The spinless Salpeter equation for a particle of mass 0.5 in a sum of two powers

In the continuum in three dimensions (ħ = c = 1), H = √(p² + 0.25) + V(r), with V = r^(3/2) + 15r. Bound the lowest level E for ℓ = 0, 1 and 2. Gaps are relative to the kinetic energy, without the rest mass.

Bounds are rounded outwards (lower ones down, upper ones up). Gaps and other percentages come from the printed numbers.

Two local substitutes for the root give lower bounds. One is Herbst's inequality, which in the sector ℓ is |p| ≥ C/r with C = 2Γ(ℓ/2 + 1)²/Γ(ℓ/2 + ½)². It's applied after √(p² + 0.25) ≥ s|p| + 0.5√(1 − s²) for any s in [0, 1]. The other uses that the square root is operator monotone: for any φ(r), 0.25 + p² ≥ M = 0.25 + φ′ + (2ℓ + 2)φ/r − φ², so H ≥ V + √M if M ≥ 0. From above, the root lies below each tangent (0.25 + p² + μ²)/(2μ), which gives a Schrödinger operator, and Ritz's method can take it exactly in momentum space. All bounds are proved in interval arithmetic. Brackets show the gap to the best bound on the other side.

For ℓ = 0, where the kinetic energy is about 4.00 (uncertified):
- With C = 2/π and s = 0.99, V + 0.99C/r ≥ 6.24, with its minimum at r ≈ 0.20, and the mass adds about 0.071, so E ≥ 6.31 (63%).
- φ = 1.2r/(0.04 + r²) gives M = 0.25 + 3.6/(0.04 + r²) − 3.84r²/(0.04 + r²)² and E ≥ 7.37 (37%), tightest at r ≈ 0.28.
- φ = 0.8r/(0.04 + r²) + 0.7r/(0.25 + r²) gives M = 0.25 + 2.4/(0.04 + r²) + 2.1/(0.25 + r²) − 2.24r²/(0.04 + r²)² − 1.12r²/((0.04 + r²)(0.25 + r²)) − 1.89r²/(0.25 + r²)² and E ≥ 7.56 (32%), tightest at r ≈ 0.24.
- The best φ solves a Klein–Gordon problem: a validated node count shows 0.25 + p² ≥ max(8.15 − V, 0)², so E ≥ 8.15 (17%).
- The nonrelativistic tangent μ = 0.5 adds 0.5 to the level of p² + V, at most 14.750, so E ≤ 15.25 (178%).
- The tangent μ = 4.7 adds about 2.377 to the level of p²/9.4 + V, at most 6.912, so E ≤ 9.29 (29%).
- The radial function e^(−5.3r) has ⟨V⟩ ≈ 4.414 and ⟨p²⟩ = 28.09, so Jensen's inequality would put its kinetic term below 5.324. Its momentum density, ∝ p²/(p² + 28.09)⁴, gives about 4.538, so E ≤ 8.96 (20%).
- Polynomials of 4, 6 and 8 terms times e^(−8r) give E ≤ 8.8498, 8.8478 and 8.8478 (3.4 s).
So 8.15 ≤ E ≤ 8.8478, a gap of 17%. The last Ritz step gained under 0.1% of that.

For ℓ = 1, where the kinetic energy is about 5.50 (uncertified):
- With C = π/2 and s = 1, V + C/r ≥ 9.888, with its minimum at r ≈ 0.31, so E ≥ 9.88 (36%).
- φ = 7e^(−r) gives M = 0.25 + 28e^(−r)/r − 7e^(−r) − 49e^(−2r) and E ≥ 10.68 (21%), tightest at r ≈ 0.35.
- φ = 8e^(−r) − 109r e^(−10r) gives M = 0.25 + 32e^(−r)/r − 8e^(−r) − 64e^(−2r) − 545e^(−10r) + 1090r e^(−10r) + 1744r e^(−11r) − 11881r²e^(−20r) and E ≥ 11.28 (10%), tightest at r ≈ 0.18 and 0.34.
- The best φ gives E ≥ 11.56 (5.1%).
- The nonrelativistic tangent μ = 0.5 adds 0.5 to the level of p² + V, at most 21.327, so E ≤ 21.83 (187%).
- The tangent μ = 6.2 adds about 3.120 to the level of p²/12.4 + V, at most 9.086, so E ≤ 12.21 (12%).
- The radial function r e^(−6.7r) has ⟨V⟩ ≈ 5.842 and ⟨p²⟩ = 44.89, so Jensen's inequality would put its kinetic term below 6.719. Its momentum density, ∝ p⁴/(p² + 44.89)⁶, gives about 6.091, so E ≤ 11.94 (6.9%).
- Polynomials of 4, 6 and 8 terms times r e^(−10r) give E ≤ 11.8419, 11.8407 and 11.8407 (3.5 s).
So 11.56 ≤ E ≤ 11.8407, a gap of 5.1%. The last Ritz step gained under 0.1% of that.

For ℓ = 2, where the kinetic energy is about 6.72 (uncertified):
- With C = 8/π and s = 1, V + C/r ≥ 12.619, with its minimum at r ≈ 0.40, so E ≥ 12.61 (24%).
- φ = 35r e^(−2r) gives M = 0.25 + 245e^(−2r) − 70r e^(−2r) − 1225r²e^(−4r) and E ≥ 13.83 (6.2%), tightest at r ≈ 0.46.
- φ = 38.4r e^(−2r) − 0.4r/(0.04 + r²) gives M = 0.25 − 2.8/(0.04 + r²) + 0.64r²/(0.04 + r²)² + 268.8e^(−2r) − 76.8r e^(−2r) + 30.72r²e^(−2r)/(0.04 + r²) − 1474.56r²e^(−4r) and E ≥ 13.92 (4.9%), tightest at r ≈ 0.053 and 0.45.
- The best φ gives E ≥ 14.11 (2.1%).
- The nonrelativistic tangent μ = 0.5 adds 0.5 to the level of p² + V, at most 27.075, so E ≤ 27.58 (200%).
- The tangent μ = 7.4 adds about 3.717 to the level of p²/14.8 + V, at most 10.849, so E ≤ 14.57 (6.8%).
- The radial function r² e^(−7.8r) has ⟨V⟩ ≈ 7.047 and ⟨p²⟩ = 60.84, so Jensen's inequality would put its kinetic term below 7.817. Its momentum density, ∝ p⁶/(p² + 60.84)⁸, gives about 7.284, so E ≤ 14.34 (3.4%).
- Polynomials of 4, 6 and 8 terms times r² e^(−12r) give E ≤ 14.2486, 14.2480 and 14.2480 (3.6 s).
So 14.11 ≤ E ≤ 14.2480, a gap of 2.1%. The last Ritz step gained under 0.1% of that.

The step from ℓ = 0 to ℓ = 1 is therefore between 2.71 and 3.70.